Is there a bond in the 6hπ state of BHe⁶⁺?

An electron in ℝ³ has H = −½Δ − 5/r_A − 2/r_B in atomic units, with A and B fixed R apart. In ξ = (r_A+r_B)/R and η = (r_B−r_A)/R, the level that becomes 6h in the united atom, 6hπ, has axial angular momentum m = 1, no node in ξ and 4 nodes in η. With its energy E(R), does W = E + 10/R have a well, or dip under its limit at infinite R?

Bounds are rounded outwards (lower ones down, upper ones up), with distances after "good to" rounded up. The percentage and the limit on t come from the printed numbers, and are rounded down.

2pπ, 3dπ, 4fπ, 5gπ and 6hπ never cross, so at large R they end at −25/8 (n = 2 on A), −25/18 (n = 3 on A), −25/32 (n = 4 on A), −1/2 (n = 2 on B) and −1/2 (n = 5 on A) (in a tie B's state is lower, as it feels the larger neighbour), 6hπ with parabolic numbers n₁ = 0, n₂ = 3. There W ≈ −1/2 + 8/R − 9/R² − 30/R³ (uncertified), which repels at long range through the charges 2 and 4 of the fragments.

With E = −2p²/R², 2r_Ar_B(H−E) is the sum of X = −∂(ξ²−1)∂ + 1/(ξ²−1) + p²(ξ²−1) − 7Rξ on ξ > 1 and Y = −∂(1−η²)∂ + 1/(1−η²) + p²(1−η²) − 3Rη on |η| < 1. X's lowest eigenvalue α and Y's fifth β grow with p and cancel at the level, so 6hπ lies above a trial energy exactly when α + β > 0 there. On Laguerre and Legendre series, X and Y are diagonal plus a sum of squares. Dropping the squares beyond a cut gives exact floors under α and β, and zeroing the coefficients beyond it gives ceilings. At R = 20, cuts at N Laguerre and L Legendre terms give:
N | L | W ≥ | W ≤ | above −1/2?
2 | 6 | −2.262 | 0.008 | undecided
2 | 8 | −1.200 | −0.026 | undecided
2 | 10 | −0.385 | −0.075 | yes
2 | 12 | −0.183 | −0.112 | yes
2 | 14 | −0.144 | −0.125 | yes
3 | 16 | −0.129 | −0.127 | yes

By the virial theorem the product RE falls as R grows, with slope −⟨−½Δ⟩. So a floor under E at R keeps W ≥ −1/2 inwards as far as (RE + 10)/(−1/2). From R = 80:
E(80) ≥ −0.527, so RW ≥ 80×(−0.527) + 10 = −32.16, good to 65.
E(65) ≥ −0.534, so RW ≥ 65×(−0.534) + 10 = −24.71, good to 50.
E(50) ≥ −0.544, so RW ≥ 50×(−0.544) + 10 = −17.2, good to 35.
E(35) ≥ −0.566, so RW ≥ 35×(−0.566) + 10 = −9.81, good to 20.
E(20) ≥ −0.629, so RW ≥ 20×(−0.629) + 10 = −2.58, good to 6.
E(6) ≥ −0.803, so RW ≥ 6×(−0.803) + 10 = 5.182, which isn't negative.
These 6 steps (70 ms) prove W ≥ −1/2 for all R ≤ 80. They exclude neither a well above −1/2 nor one beyond 80. The 8/R alone would allow steps of 8/(1/2) ≈ 16; the first is 15, and the shortest but the last 14.

At R = 20, E ≤ −0.6280 lies at least 0.128 under −1/2, which is at least 25.6% of the repulsion 10/20. Multiplying both charges by t and dividing R by t multiplies E by t² and the repulsion by t³, so 6hπ would dip under its limit for t < 0.256.